Hydrogen near a hard hyperbolic hollow

Let r₁ and r₂ be the distances from z = −0.25 and z = 0.25 on the axis. An electron is kept to r₁ − r₂ > 0.4, with ψ = 0 on the boundary and H = −½∇² − 1/r₂, in atomic units. Enclose E, the lowest level with L_z = 0, in the 3D continuum.

Bounds are rounded outwards (lower ones down, upper ones up), as are the least and greatest ratios before they are added. Gaps come from the printed numbers.

Removing the wall gives E ≥ −1/2.

With ξ, η = (r₁ ± r₂)/0.5 and ψ = f(ξ)g(η), 2r₁r₂(H − ε)ψ/ψ = α(ξ) + β(η), where
  αf = (1 − ξ²)f″ − 2ξf′ − (0.125εξ² + ½ξ)f,
  βg = (η² − 1)g″ + 2ηg′ + (0.125εη² − ½η)g.
For positive f and g that vanish at the wall, min α + min β ≥ 0 proves E ≥ ε, and max α + max β ≤ 0 proves E ≤ ε, since (H − ε)ψ/ψ then has one sign (Barta). Write ε = −p²/0.125. Put t = (ξ − 1)/(ξ + 1) in f and η = 1 − 0.2t in g, with derivatives in t from now on. The form f = e^(−pξ)(ξ + 1)^σ u(t), with σ = 0.25/p − 1, keeps α bounded. When a quotient's numerator and denominator are expanded in t^j(1 − t)^(n − j), it is a weighted mean of the ratios of their coefficients.

At p = 0.0604:
  22801αu = −(22801t − 45602t² + 22801t³)u″ − (22801 + 92037.2784t − 120347t²)u′ − (80136.95750384 + 224676t)u,
  u = 1 + 9t + 4t²,
  α = (−285345.95750384 − 2139060.12313456t − 1630991.05721536t² − 118336t³)/[22801(1 + 9t + 4t²)],
  with ratios −285345.95750384/22801 ≈ −12.515, −2995097.99564608/273612 ≈ −10.947, −6765149.175996/570025 ≈ −11.868, −4173733.13785376/319214 ≈ −13.075.
  βg = −(10t − t²)g″ − (10 − 2t)g′ − (0.50364816 − 0.101459264t + 0.0001459264t²)g, and a finite β needs g″(1) = −(8/9)g′(1),
  g = (1 − t)(94 − 34t + 3t²) = 94 − 128t + 37t² − 3t³,
  β = (1232.65707296 − 429.338791744t + 31.0257234624t² + 0.3093392896t³ − 0.0004377792t⁴)/(94 − 34t + 3t²),
  with ratios 1232.65707296/94 ≈ 13.113, 4501.289500096/342 ≈ 13.162, 6138.9517859904/465 ≈ 13.202, 3704.9727028224/280 ≈ 13.232, 834.6529061888/63 ≈ 13.248.
Since −13.08 + 13.11 > 0, E ≥ −0.029186.

At p = 0.0597:
  356409αu = −(356409t − 712818t² + 356409t³)u″ − (356409 + 1474253.5308t − 1915773t²)u′ − (1270469.99164719 + 3621409t)u,
  u = 1 + 10t + 11t² + 2t³,
  α = (−4834559.99164719 − 46750640.2244719t − 54198473.58571909t² − 8362136.16809438t³ − 25088t⁴)/[356409(1 + 10t + 11t² + 2t³)],
  with ratios −4834559.99164719/356409 ≈ −13.565, −66088880.19106066/4989726 ≈ −13.245, −223457754.20901793/16751223 ≈ −13.340, −276349243.97953702/20671722 ≈ −13.368, −114170897.96993256/8553816 ≈ −13.347.
  βg = −(10t − t²)g″ − (10 − 2t)g′ − (0.50356409 − 0.101425636t + 0.0001425636t²)g,
  g = (1 − t)(27 − 10t + t²) = 27 − 37t + 11t² − t³,
  β = (356.40376957 − 136.225866928t + 10.4783303328t² + 0.102851272t³ − 0.0001425636t⁴)/(27 − 10t + t²),
  with ratios 356.40376957/27 ≈ 13.200, 1289.389211352/98 ≈ 13.157, 1740.2233469688/133 ≈ 13.084, 1037.9969894336/80 ≈ 12.975, 230.7589416832/18 ≈ 12.820.
Since −13.24 + 13.21 < 0, E ≤ −0.028512.

Polynomials fitted to flatten α and β do better, and are checked exactly. Numerical solutions guide the fits and each ε. The ranges are taken at ε ≈ E, and gaps are relative to the free level's binding 1/2.
degree | range of α | range of β | lower | upper | relative gap | seconds
2 | 0.19 | 3.2 | −0.0302 | −0.0237 | 0.013 | 0.1
3 | 1.0e-4 | 0.027 | −0.028913 | −0.028860 | 1.1e-4 | 0.1
4 | 1.1e-6 | 4.9e-5 | −0.028885367 | −0.028885269 | 2.0e-7 | 0.1
α and β approach the separation constants −13.15 and 13.15 (uncertified).

Scaling the wall and both foci together:
nucleus's z | lower | upper
0.175 | −0.02862 | −0.02861
0.225 | −0.02880 | −0.02879
0.25 | −0.02889 | −0.02888
0.35 | −0.02927 | −0.02926